Six neutrons in the 0j15/2 shell with a delta force: bounds on the lowest I = 16 level

Six neutrons occupy one j = 15/2 orbit, a finite basis of 16 states. In MeV,
H = −2 n₀ − 0.49 n₂ − 0.27 n₄ − 0.18 n₆ − 0.13 n₈ − 0.09 n₁₀ − 0.06 n₁₂ − 0.04 n₁₄,
where n_J counts the pairs of angular momentum J = 0, 2, …, 14. The pair energies are those of an attractive contact force, scaled and rounded. Bound E, the lowest of the 16 levels with total spin I = 16.

Bounds are rounded outwards (lower ones down, upper ones up), and the certificate's collected terms down. Gaps and percentages come from the printed numbers.

⟨H⟩ depends only on the mean n_J ≥ 0, so minimizing it under any conditions that every state obeys bounds E from below. There are 6·5/2 = 15 pairs, so E ≥ 15·(−2) = −30. Written as a sum over pairs, I² fixes X = 6 n₂ + 20 n₄ + 42 n₆ + 72 n₈ + 110 n₁₀ + 156 n₁₂ + 210 n₁₄ at I(I + 1) + 6·4·j(j + 1) = 272 + 1530 = 1802. These sum rules give −13.19, at n₀ ≈ 6.42 and n₁₄ ≈ 8.58.

The square of the rank-k multipole operator (k = 2, …, 15) can't be negative. Recoupled into pairs, it is G_k = 6 + 2 Σ R_k(J) n_J ≥ 0, with R_k(J) = −16{15/2 15/2 J; 15/2 15/2 k} (a 6j symbol). With v particles unpaired (the seniority), the quasi-spin Casimir gives n₀ = (6 − v)(12 − v)/32. The levels divide into 4 with v = 4 and 12 with v = 6, so n₀ ≤ 1/2.

Of these 15 inequalities the minimum violates eight. Each step imposes the violated one that raises the bound most. Only the closest runners-up are named, and bounds come from the unrounded minima.
1. Imposing n₀ ≤ 1/2 gives E ≥ −4.33, at n₀ = 1/2, n₂ ≈ 6.09 and n₁₄ ≈ 8.41. In its place, G₁₅ (which was −6.8) would give −6.87, G₇ (which was −9.8) would give −7.35 and G₃ (which was −12) would give −7.40.
2. G₃ = 6 − (881790 n₀ + 642694 n₂ + 194470 n₄ − 236642 n₆ − 400722 n₈ − 164970 n₁₀ + 294294 n₁₂ + 248430 n₁₄)/440895 is −8.62 there. Imposing G₃ ≥ 0 gives E ≥ −3.44, at n₀ = 1/2, n₂ ≈ 3.29, n₈ ≈ 4.15 and n₁₄ ≈ 7.06. In its place, G₁₅ (which was −3.4) would give −3.55 and G₅ (which was −7.0) would give −3.89.
3. G₅ = 6 − (25194 n₀ + 9386 n₂ − 8758 n₄ − 7462 n₆ + 6738 n₈ + 4914 n₁₀ − 9438 n₁₂ + 11154 n₁₄)/12597 is −5.92 there. Imposing G₅ ≥ 0 gives E ≥ −3.21, at n₀ = 1/2, n₂ ≈ 2.15, n₆ ≈ 4.66, n₁₂ ≈ 0.394 and n₁₄ ≈ 7.29.
4. G₄ = 6 + (529074 n₀ + 297882 n₂ − 57214 n₄ − 233478 n₆ − 82278 n₈ + 179010 n₁₀ + 85722 n₁₂ − 248430 n₁₄)/264537 is −1.4 there. Imposing G₄ ≥ 0 gives E ≥ −3.19, at n₀ = 1/2, n₂ ≈ 2.21, n₆ ≈ 3.73, n₈ ≈ 0.786, n₁₂ ≈ 1.07 and n₁₄ ≈ 6.71. In its place, G₇ (which was −0.43) would give −3.20.
Now all 15 hold. For a certificate, subtract the conditions with rounded multipliers, collect terms, and give all 15 pairs the lowest coefficient:
H ≥ H − 1.395 (1/2 − n₀) − 0.1023 G₃ − 0.04751 G₅ − 0.01345 G₄ − 0.001926 (X − 1802)
≥ 1.7935 − 0.3323 n₀ − 0.3322 n₂ − 0.2936 n₄ − 0.3321 n₆ − 0.3321 n₈ − 0.3308 n₁₀ − 0.3322 n₁₂ − 0.3322 n₁₄
≥ 1.7935 − 15·0.3323 ≥ −3.20. The unrounded certificate, which isn't printed, proves the stronger −3.19.
Leaving out one group at a time, the linear program falls to −5.09 without seniority, to −4.33 without the odd-rank G_k and to −3.20 without the even-rank G_k.

Trial states in this sector bound E from above. One of greatest G₂, with n_J ≈ 0.35, 0.85, 1.69, 1.72, 1.42, 1.68, 2.35, 4.94, gives E ≤ −2.56. The best I = 16 vector in 83 determinants (20 ms), with n_J ≈ 0.50, 1.09, 1.10, 1.40, 1.71, 1.98, 2.65, 4.58, gives E ≤ −2.82. The best vector's excess of 0.38 MeV over −3.20 comes from the certificate's terms (multiplier times value in the unrounded state), led by 0.1023·1.62 for G₃ (44%), 0.04751·2.02 for G₅ (25%), 0.01345·4.12 for G₄ (15%) and 0.0387·1.10 for n₄ (11%). The other 5% is rounding and smaller terms.

For O of the form a†a†a† (T1) or a†a†a (T2), the three-body terms of O†O + OO† ≥ 0 cancel, which leaves 40 matrix conditions on the n_J, of size ≤ 8. Step 4 violates 18, above all T2 at rank 9/2. That one implies −42 n₀ + 10 n₂ + 58 n₄ + 28 n₆ + 3 n₈ + 29 n₁₀ + 98 n₁₂ − 67 n₁₄ ≥ 0, where step 4 has −237, and this cut alone gives −3.14. With all 40, a minimum (uncertified) has n_J ≈ 0.50, 1.58, 0.85, 1.50, 1.52, 1.57, 2.62, 4.87.
conditions | E ≥ | gap | time
sum rules | −13.19 | 529% | <1 ms
linear program | −3.19 | 19% | 2 ms
+ T1 | −3.17 | 18% | 30 ms
+ T2 | −2.97 | 7.7% | 80 ms
Gaps to the upper bound are shares of the 1.96 MeV spread of the pair energies. So −2.97 ≤ E ≤ −2.82 MeV, with the lower bound from the T2 row, whose own certificate isn't printed.

Nearby spins have these numbers of levels, two lower bounds and upper bound.
I | levels | linear program | + T1, T2 | E ≤
12 | 23 | −4.41 | −4.27 | −4.05
13 | 17 | −3.37 | −3.14 | −3.00
14 | 19 | −4.31 | −4.17 | −4.03
15 | 15 | −3.25 | −3.03 | −2.80
16 | 16 | −3.19 | −2.97 | −2.82
17 | 11 | −3.13 | −2.90 | −2.58
18 | 13 | −3.06 | −2.84 | −2.56
19 | 8 | −2.99 | −2.77 | −2.46
A further trial vector, of unrestricted spin, puts the ground state at or below −5.99. Run on all 30 possible spins, listed or not, the linear program proves that it has I = 0, the least bound among the rest being −4.69 at I = 2.